The bottom of a frustrated band on an infinite decorated chain of three sites per cell

The operator cᵢ† puts a particle on site i. H is the sum of h over all shifts of the site numbers by multiples of 3. Enclose the lowest one-particle energy E₀ for
  (a) h = (−c₁†c₂ + c₁†c₃ + c₁†c₅ + c₂†c₃ + c₃†c₅ + c₃†c₆ + h.c.) + 2c₁†c₁ + 2c₃†c₃
  (b) h = (2c₁†c₂ + 2c₁†c₃ − c₁†c₅ + c₂†c₃ + 2c₃†c₅ + c₃†c₆ + h.c.) + 2c₁†c₁ + 2c₂†c₂ + 2c₃†c₃
  (c) h = (c₁†c₂ − 2c₁†c₃ + c₁†c₅ + c₂†c₃ − 2c₃†c₅ + c₃†c₆ + h.c.) + 2c₁†c₁ + 2c₂†c₂
  (d) h = (−2c₁†c₂ − c₁†c₃ + 2c₁†c₅ − 2c₂†c₃ − 2c₃†c₅ − 2c₃†c₆ + h.c.) − c₁†c₁ − c₂†c₂ + c₃†c₃

Bounds, including intermediate ones, are rounded outwards (lower ones down, upper ones up). Percentages come from the rounded numbers as printed.

(a) For amplitudes that gain a phase z = exp(ik) per cell, H becomes
  [2, −1 + z, 1]
  [−1 + z⁻¹, 0, 1 + z⁻¹]
  [1, 1 + z, 2 + z + z⁻¹]
Making every hopping negative can only lower E₀, as replacing ψ by |ψ| shows. The least ratio Hψ/ψ of any positive ψ is then a lower bound (Barta). With all hoppings negative and z = 1, (4, 7, 6) goes to (−12, −20, −18), so E₀ ≥ −3.

With the true signs, and x = cos k in [−1, 1], the leading minors of H + 1.5 are
  3.5
  2x + 3.25 ≥ 1.25, least at x = −1
  4x² + 6.5x + 2.875 ≥ 0.2343, least at x ≈ −0.813
The last is never negative and the others are positive, so by Sylvester's criterion E₀ ≥ −1.5. But det(H + 1.4) = 4x² + 5.52x + 1.184 is −0.72 at x = −0.7, so a level lies below −1.4.

Hence −1.5 ≤ E₀ ≤ −1.4, a gap of 3.7% of the upper bound's depth below the spectrum's mean (at 4/3). Numerically (uncertified) E₀ ≈ −1.4756, so the upper bound has 76% of the slack.

(b) Now H(z) is
  [2, 2 − z, 2]
  [2 − z⁻¹, 2, 1 + 2z⁻¹]
  [2, 1 + 2z, 2 + z + z⁻¹]
With all hoppings negative and z = 1, (6, 7, 8) goes to (−25, −28, −33), so E₀ ≥ −25/6 ≥ −4.17.

With the true signs, the leading minors of H + 2.8 are
  4.8
  4x + 18.04 ≥ 14.04, least at x = −1
  8x² + 48.08x + 43.392 ≥ 3.312, least at x = −1
So E₀ ≥ −2.8. But det(H + 2.7) = 8x² + 46.18x + 38.023 is −0.157 at x = −1, so a level lies below −2.7.

Hence −2.8 ≤ E₀ ≤ −2.7, a gap of 2.1% of the upper bound's depth below the spectrum's mean (at 2). Numerically E₀ ≈ −2.7047, so the lower bound has 95% of the slack.

(c) Now H(z) is
  [2, 1 + z, −2]
  [1 + z⁻¹, 2, 1 − 2z⁻¹]
  [−2, 1 − 2z, z + z⁻¹]
With all hoppings negative and z = 1, (4, 5, 8) goes to (−18, −22, −39), so E₀ ≥ −39/8 ≥ −4.88.

With the true signs, the leading minors of H + 4.2 are
  6.2
  −2x + 36.44 ≥ 34.44, least at x = 1
  −4x² + 93.28x + 101.248 ≥ 3.968, least at x = −1
So E₀ ≥ −4.2. But det(H + 4.1) = −4x² + 90.62x + 93.461 is −1.159 at x = −1, so a level lies below −4.1.

Hence −4.2 ≤ E₀ ≤ −4.1, a gap of 1.8% of the upper bound's depth below the spectrum's mean (at 4/3). Numerically E₀ ≈ −4.1231, so the lower bound has 77% of the slack.

(d) Now H(z) is
  [−1, −2 + 2z, −1]
  [−2 + 2z⁻¹, −1, −2 − 2z⁻¹]
  [−1, −2 − 2z, 1 − 2z − 2z⁻¹]
With all hoppings negative and z = 1, (3, 4, 4) goes to (−23, −32, −31), so E₀ ≥ −8.

With the true signs, the leading minors of H + 6.3 are
  5.3
  8x + 20.09 ≥ 12.09, least at x = −1
  −32x² − 64.36x + 98.957 ≥ 2.597, least at x = 1
So E₀ ≥ −6.3. But det(H + 6.2) = −32x² − 60.16x + 90.288 is −1.872 at x = 1, so a level lies below −6.2.

Hence −6.3 ≤ E₀ ≤ −6.2, a gap of 1.7% of the upper bound's depth below the spectrum's mean (at −1/3). Numerically E₀ ≈ −6.2426, so the lower bound has 57% of the slack.